Completing the square for He₂H₆⁹⁺ as a bicapped trigonal antiprism

Nuclei 1–3 (charge 1) are at height z = 0.3, 0.36 from the z axis, at azimuths 0°, 120° and 240°; nuclei 4–6 (charge 1) are at height z = −0.3, 0.36 from the z axis, at azimuths 60°, 180° and 300°; nucleus 7 (charge 2) is at (0,0,1.02); nucleus 8 (charge 2) is at (0,0,−1.02). They are held fixed. An electron in ℝ³, at distances r₁, …, r₈ from them, has H = −½Δ − 1/r₁ − … − 1/r₆ − 2/r₇ − 2/r₈ in atomic units. We bound its ground energy E from below by an inequality that holds point by point.

Bounds are rounded outwards (lower ones down, upper ones up). Gaps, and the percentages of them closed, come from the printed numbers.

For any real vector field F, ‖∇ψ + Fψ‖² ≥ 0 shows that E is at least the infimum of W = V + ½div F − ½|F|², V being H's potential. With unit vectors uᵢ pointing away from the nuclei, div uᵢ = 2/rᵢ. So F = u₁ + u₂ + u₃ + u₄ + u₅ + u₆ + 2u₇ + 2u₈ cancels V exactly, but reaches |F| = 10 far away and proves only E ≥ −50.

The point group D₃d makes the sites within {1–6} and {7,8} equivalent. The distances are
site | to 1 | to 2 | to 3 | to 4 | to 5 | to 6 | to 7 | to 8
1 | 0 | 0.624 | 0.624 | 0.6997 | 0.937 | 0.6997 | 0.805 | 1.37
7 | 0.805 | 0.805 | 0.805 | 1.37 | 1.37 | 1.37 | 0 | 2.04

Keep those cusps but let F = Σ fᵢuᵢ weaken with tᵢ = rᵢ/(rᵢ + 0.8). Then V + ½div F = Σ [(fᵢ − Zᵢ)/rᵢ + ½uᵢ·∇fᵢ], Zᵢ being the charges. Tuning the coefficients, and then searching among round ones nearby, gives
f₁ = 1 − 2.9t₁ − 2.1t₁² + 1.3t₁(t₂+t₃) + 0.5t₁(t₄+t₆) + 0.6t₁t₅ + 2.1t₁t₇ + 0.4t₁t₈,
f₇ = 2 − 0.5t₇ − 5t₇² − 0.6t₇(t₁+t₂+t₃) − 0.4t₇(t₄+t₅+t₆) + 0.6t₇t₈,
and the others by symmetry. Far away every t is 1, so Σ fᵢ = 6×2.7 + 2×(−5.9) = 4.4 and W = −9.68. At some nearer points, in floating point, with W from the two rounded columns before it:
point | all tᵢ | all fᵢ | V + ½div F | ½F² | W
centroid | 0.37 0.37 0.37 0.37 0.37 0.37 0.56 0.56 | 0.73 0.73 0.73 0.73 0.73 0.73 −0.28 −0.28 | −11.920 | 0.000 | −11.920
midway 1–2 | 0.28 0.28 0.40 0.44 0.49 0.49 0.48 0.62 | 0.84 0.84 0.60 0.77 0.65 0.65 0.23 −0.86 | −11.114 | 0.671 | −11.785
midway 1–4 | 0.30 0.41 0.47 0.30 0.47 0.41 0.57 0.57 | 0.90 0.71 0.57 0.90 0.57 0.71 −0.40 −0.40 | −10.295 | 1.208 | −11.503
midway 1–7 | 0.33 0.43 0.43 0.56 0.58 0.56 0.33 0.68 | 0.80 0.60 0.60 0.78 0.72 0.78 0.94 −1.52 | −10.071 | 1.201 | −11.272
midway 1–8 | 0.46 0.50 0.50 0.28 0.40 0.28 0.63 0.46 | 0.76 0.66 0.66 0.83 0.59 0.83 −0.96 0.34 | −10.928 | 0.847 | −11.775
At a nucleus W stays finite, but can depend on the direction of approach: −10.94 ± 0.78 at 1 and −11.40 ± 0.35 at 7. The lowest value that a search finds is −11.943, at the distances 0.75, 0.15, 0.75, 0.79, 0.79, 1.1, 0.83, 1.5 from the nuclei. Points prove nothing between them, so interval arithmetic covers space, up to symmetry, with about 60000 boxes, and proves W ≥ −11.95 in all of them and beyond. Hence E ≥ −11.95.

W is concave in the coefficients, so tuning them is a convex problem. The proved floors below come from unrounded coefficients, tuned with a penalty on their size and a margin far away to spare boxes; the last column is the optimum without those, on sample points and uncertified. If ten million boxes give no proof, the penalty is raised, and the table counts only the last try. Gaps are measured from the top of −11.5788 ≤ E ≤ −11.5761, which 17 Sturmian shells give in 2.2 s.
terms in fᵢ | coefficients | E ≥ | gap/(−E) | boxes | time | optimum
tᵢ | 2 | −15.3 | 32% | 2000 | 0.3 s | −15.2
up to tᵢ² | 4 | −14.4 | 24% | 6000 | 0.4 s | −14.3
up to tᵢ⁴ | 8 | −12.6 | 8.8% | 6000000 | 17 s | −12.5
up to tᵢ², tᵢtⱼ | 12 | −11.75 | 1.5% | 2000000 | 28 s | −11.73
up to tᵢ³, tᵢtⱼ | 14 | −11.7 | 1.1% | 2000000 | 27 s | −11.68
up to tᵢ⁴, tᵢtⱼ, tᵢ²tⱼ, tᵢtⱼ² | 32 | −11.62 | 0.38% | 4000000 | 58 s | −11.590

From the optimum −14.3, two more powers of tᵢ close 66% of the gap, and the products tᵢtⱼ instead close 94%. Leaving out one product and its symmetric partners lowers the optimum −11.73 to −11.91 for t₁t₇ (0.805 apart), −11.86 for t₁t₄ (0.6997 apart), −11.84 for t₁t₈ (1.37 apart) and −11.79 for t₇t₈ (2.04 apart), but widens the fourth row's optimal gap by under a fifth for t₁t₂ (0.624 apart) or t₁t₅ (0.937 apart).